Proving the ground-state spin of a six-site cluster with seven bonds as a hopping varies

The six sites have one orbital each, and the seven bonds are 1–2–3–4–5, 1–4, 1–5 and 2–6. The Hamiltonian is H = −t Σ hᵢⱼ + Σ εᵢnᵢ + U Σ nᵢ↑nᵢ↓, where hᵢⱼ = Σσ (c†ᵢσ cⱼσ + h.c.) hops along a bond. Here t = 1 and U = 8, so energies are in units of t. The site energy εᵢ is −2 on site 6, and 0 elsewhere.

Let H(λ) be this Hamiltonian with the hopping on 3–4 multiplied by λ. E(S) is the finite model's lowest energy with six electrons and total spin S. Which spin is lowest at each point of 0.2 ≤ λ ≤ 0.8?

Lower bounds are rounded down (after a tiny safety margin that can shift even round values), intervals where the spin is proved are rounded inwards, and those that contain a crossing outwards. Percentages come from the printed intervals.

Values on a grid prove nothing in between, but each E is a minimum of functions linear in λ, and so is concave. It therefore lies above the chord through any two lower bounds, between their points, and below the straight line ⟨H(λ)⟩ of any one trial state, whose slope is that state's hopping energy on the scaled bonds per unit λ. The lower bounds below come from verified Cholesky factorizations (the numbers of multiplets are 175 for S = 0 and 189 for S = 1; 0.08 s in all), and the lines from the lowest state at each point, rounded upwards.

λ | E(0) ≥ | line above E(0) | E(1) ≥ | line above E(1) | other spins ≥
0.2 | −3.6439 | −3.6244 − 0.0969λ | −3.6886 | −3.6788 − 0.0486λ | −3.1001
0.5 | −3.7105 | −3.5307 − 0.3593λ | −3.7163 | −3.6444 − 0.1435λ | −3.1194
0.53 | −3.7217 | −3.5155 − 0.3887λ | −3.7208 | −3.6377 − 0.1565λ | −3.1221
0.8 | −3.8624 | −3.3417 − 0.6508λ | −3.7833 | −3.5254 − 0.3222λ | −3.1582

The lines above E(1) from λ = 0.2 and 0.5 meet at λ ≈ 0.3625, at a height of −3.6964. The nearest rival chord, under E(0), is at −3.6800 there and clears both ends too, so S = 1 on that whole interval. Between λ = 0.5 and 0.53, the chord under E(0) minus the line −3.6444 − 0.1435λ above E(1) goes from 0.00565 to −0.001245, which gives S = 1 from 0.5 up to 0.524. The points were chosen one at a time, each near the middle of a long stretch that was still open. Using every interval's chords and the lines from its two ends, they decide this much:

point added | proved | share of the range left open
0.2 and 0.8 | S = 1 on (0.2, 0.341); S = 0 on (0.64, 0.8) | 50%
0.5 | S = 1 on (0.2, 0.515); S = 0 on (0.544, 0.8) | 4.8%
0.53 | S = 1 on (0.2, 0.5251); S = 0 on (0.5271, 0.8) | 0.33%

The triplet and the singlet cross somewhere in 0.5251 ≤ λ ≤ 0.5271. At λ = 0.53 their lines' slopes are −0.1565 and −0.3887, so raising λ favours the singlet.